Is there a gap in a qutrit chain with the moves 01 ↔ 20, 11 ↔ 21 and 12 ↔ 22?

Each site of an infinite chain has the states |0⟩, |1⟩, |2⟩, and H = Σhᵢ, where hᵢ acts on 2 consecutive sites as P₁ + P₂ + P₃ + (1/2)P₄, with orthogonal projectors on
P₁: |01⟩ − |20⟩
P₂: |11⟩ − |21⟩
P₃: 3|12⟩ − |22⟩
P₄: |02⟩
Bound Δ, the infimum of the positive spectrum over all finite defects and domain walls between zero-energy states.

All bounds are rounded outwards (lower ones down, upper ones up). The percentage width comes from the printed bounds, as does the percentage after “at least”, which is rounded down.

The moves conserve the count N(1) + N(2). Up to period 3, the repeating pattern on which no term acts is 0.

Upper bounds. H maps a finite defect in such patterns only to other shapes and positions of it, and any positive level among these is at least Δ. A search of hundreds of defects for low levels gave these examples:
- …000 102 000…, …000 2002 000…, …000 1001 000… and …000 20001 000… form a closed class, which stays in place. On it 2H = [[3,−1,−1,0], [−1,4,0,−1], [−1,0,2,−1], [0,−1,−1,3]]. Here the lowest level is (3 − √5)/2 ≤ 0.3820.
- …000 1 000… and …000 2 000… form a closed class, which stays in place. On it 2H = [[1,−1], [−1,2]]. Here the lowest level is (3 − √5)/4 ≤ 0.1910.

On 3 sites, h₁+h₂ splits the strings on which it acts into connected classes:
001 020: [[1,−1], [−1,2]]/2, characteristic polynomial 4x² − 6x + 1, eigenvalues (3 − √5)/4, (3 + √5)/4
002 (and 1 more with this spectrum): 1/2
010 200 (and 1 more with this spectrum): [[1,−1], [−1,1]]/2, eigenvalues 0, 1
011 021 101 120 201 220: [[10,−5,0,0,−5,0], [−5,10,0,0,0,0], [0,0,5,−5,0,0], [0,0,−5,14,0,−3], [−5,0,0,0,10,−5], [0,0,0,−3,−5,6]]/10, characteristic polynomial 320x⁶ − 1760x⁵ + 3600x⁴ − 3360x³ + 1416x² − 234x + 9, eigenvalues 0.0539, 0.280, 0.532, 1.17, …
012 022 202: [[14,−3,−5], [−3,6,0], [−5,0,10]]/10, characteristic polynomial 10x³ − 30x² + 25x − 6, eigenvalues 0.430, 0.778, 1.79
111 121 211 221: [[10,−5,−5,0], [−5,14,0,−3], [−5,0,10,−5], [0,−3,−5,6]]/10, characteristic polynomial 20x⁴ − 80x³ + 100x² − 40x + 1, eigenvalues 0.0268, 0.770, 1.23, 1.97
112 122 212 222: [[14,−3,−5,0], [−3,10,0,−3], [−5,0,14,−3], [0,−3,−3,2]]/10, characteristic polynomial 500x⁴ − 2000x³ + 2500x² − 1000x + 9, eigenvalues 0.00921, 0.865, 1.14, 1.99

Lower bounds. Let εₘ be the least nonzero level of m consecutive terms with open ends. Terms more than 1 apart commute, so their products are ≥ 0, and ‖h‖ ≤ 1. Squaring the block and adding its translates, as Knabe did, then gives Δ ≥ (mεₘ − 1)/(m − 1), which no length below makes positive. More flexibly, a semidefinite program makes Σᵢⱼhᵢhⱼ/(m − |i − j|) − γΣhᵢ/m + Y⊗1 − 1⊗Y ≥ 0 on the block, where Y acts on the excited states of m − 1 terms, within each class of strings that they connect. Over all translates Y cancels and only distant products are missing, so H² ≥ γH and Δ ≥ γ.
m | largest matrix | εₘ ≥ | in the class of | unknowns in Y | γ | seconds
2 | 6 | 0.00921 | 112 | 4 | fails (≈ −0.96) | 0.03
3 | 16 | 0.0203 | 1112 | 54 | 0.0486 | 0.1
4 | 40 | 0.0267 | 11100 | 355 | 0.0758 | 0.4
5 | 104 | 0.0267 | 111000 | 2483 | 0.100 | 6
6 | 304 | 0.0267 | 1110000 | – | not run | 0.4

What mattered at m = 4. Each version of that inequality is limited by a worst block state (uncertified), whose products at distance 0, 1, … add up to about the best γ, in units of its energy. With Y = 0 it has 50, 50, ≈0, ≈0% of its energy on successive terms, whereas Y forces equal shares.
version | % of its energy in the leading parts of h | products by distance | γ
Y = 0 | P₂: 75, P₃: 25 | 1.000, −1.298, ≈0, ≈0 | none
no products beyond distance 1 | P₂: 64, P₃: 36 | 1.0000, −0.9900 | 0.00998
full | P₂: 67, P₃: 33 | 1.0000, −0.9800, 0.0405, 0.0154 | 0.0758

So 0.100 ≤ Δ ≤ 0.1910, a width of 48% of the upper bound. The level ε₆ ≤ 0.0268, with 50, 50, ≈0, ≈0, ≈0, ≈0% of its energy on successive terms, lies at least 73% below Δ: the ends put it inside the bulk gap.